A renormalized lower bound for a spin-½ chain with XX, XZ and X terms

Each site n ∈ ℤ has a spin ½, with Pauli matrices Xₙ, Yₙ, Zₙ, and

H = Σₙ [XₙXₙ₊₁ − 2 XₙZₙ₊₁ + Xₙ].

Bound the ground-state energy per site, e, by consistent marginals that a matrix-product tensor compresses.

Bounds are rounded outwards (lower ones down, upper ones up). Gaps come from the printed numbers.

Take the matrix-product state with A(↑) = [[−5, 9], [−9, 1]] and A(↓) = [[15, 3], [−3, −8]]. On the entries 11, 12, 22 of a symmetric M, its transfer map M → ΣAMAᵀ is [[250, 0, 90], [0, −215, −15], [90, 30, 65]], with leading eigenvalue 286.43. Contracting with the left and right fixed points [[0.712, 0.009], [0.009, 0.288]] and [[0.712, −0.009], [−0.009, 0.288]] (shown rounded) gives ⟨XₙXₙ₊₁⟩ = −0.2566, ⟨XₙZₙ₊₁⟩ = 0.5730 and ⟨Xₙ⟩ = −0.3483, so e ≤ −1.7509. Bond dimension χ = 16 gives e ≤ −1.80158. The best product state found has −1.69300, which puts the correlation energy at about 0.10858. Gaps to −1.80158, in brackets below, are fractions of that.

Minimizing the energy over density matrices of a window whose left and right marginals agree gives e ≥ −2.324 on 2 sites (481%), −1.896 on 3 (87%), −1.854 on 4 (48%), −1.819 on 5 (16%), −1.813 on 6 (11%) and −1.80481 on 7 (3.0%), the last in 2 s.

Beyond six sites, keep only ω = (1⊗W⊗1)ρ(1⊗W⊗1)ᵀ, of side 4χ², where W sends the inner spins to the product of their matrices: ↑↑ → [[−56, −36], [36, −80]], ↑↓ → [[−102, −87], [−138, −35]], ↓↑ → [[−102, 138], [87, −35]], ↓↓ → [[216, 21], [−21, 55]], and so on. If R and L multiply in one more spin's matrix on the right and on the left, the next length's ω′ ⪰ 0 has tr_right ω′ = (1⊗R)ω(1⊗R)ᵀ and tr_left ω′ = (L⊗1)ω(L⊗1)ᵀ. The true state meets all these conditions whatever the tensor, so each entry below is a lower bound on e. A column ends when it stalls, closes the gap or grows costly. No bound was obtained with χ = 3 or 4.

sites | side of ρ | the tensor above
8 | 256 | −1.8049 (3.1%), 0.2 s
12 | 4096 | −1.80243 (0.78%), 0.2 s
16 | 65536 | −1.80214 (0.52%), 0.3 s
24 | 2²⁴ | −1.80206 (0.44%), 0.5 s
32 | 2³² | −1.80205 (0.43%), 0.7 s

Compression leaves a gap of 0.00047 at best in this table, 6.9 times smaller than the 0.00323 of seven full sites. A random χ = 2 tensor gives −1.8031 (1.4%) on 12 sites. Altogether −1.80205 ≤ e ≤ −1.80158. The lower bound comes from the table's entry for 32 sites and χ = 2, and the upper from the state with χ = 16, by separate certificates that are not printed.

uncertified mean | optimum on 32 sites, χ = 2 | a trial state of large χ
XₙXₙ₊₁ | −0.4079 | −0.4084
XₙZₙ₊₁ | 0.5741 | 0.5732
Xₙ | −0.2460 | −0.2467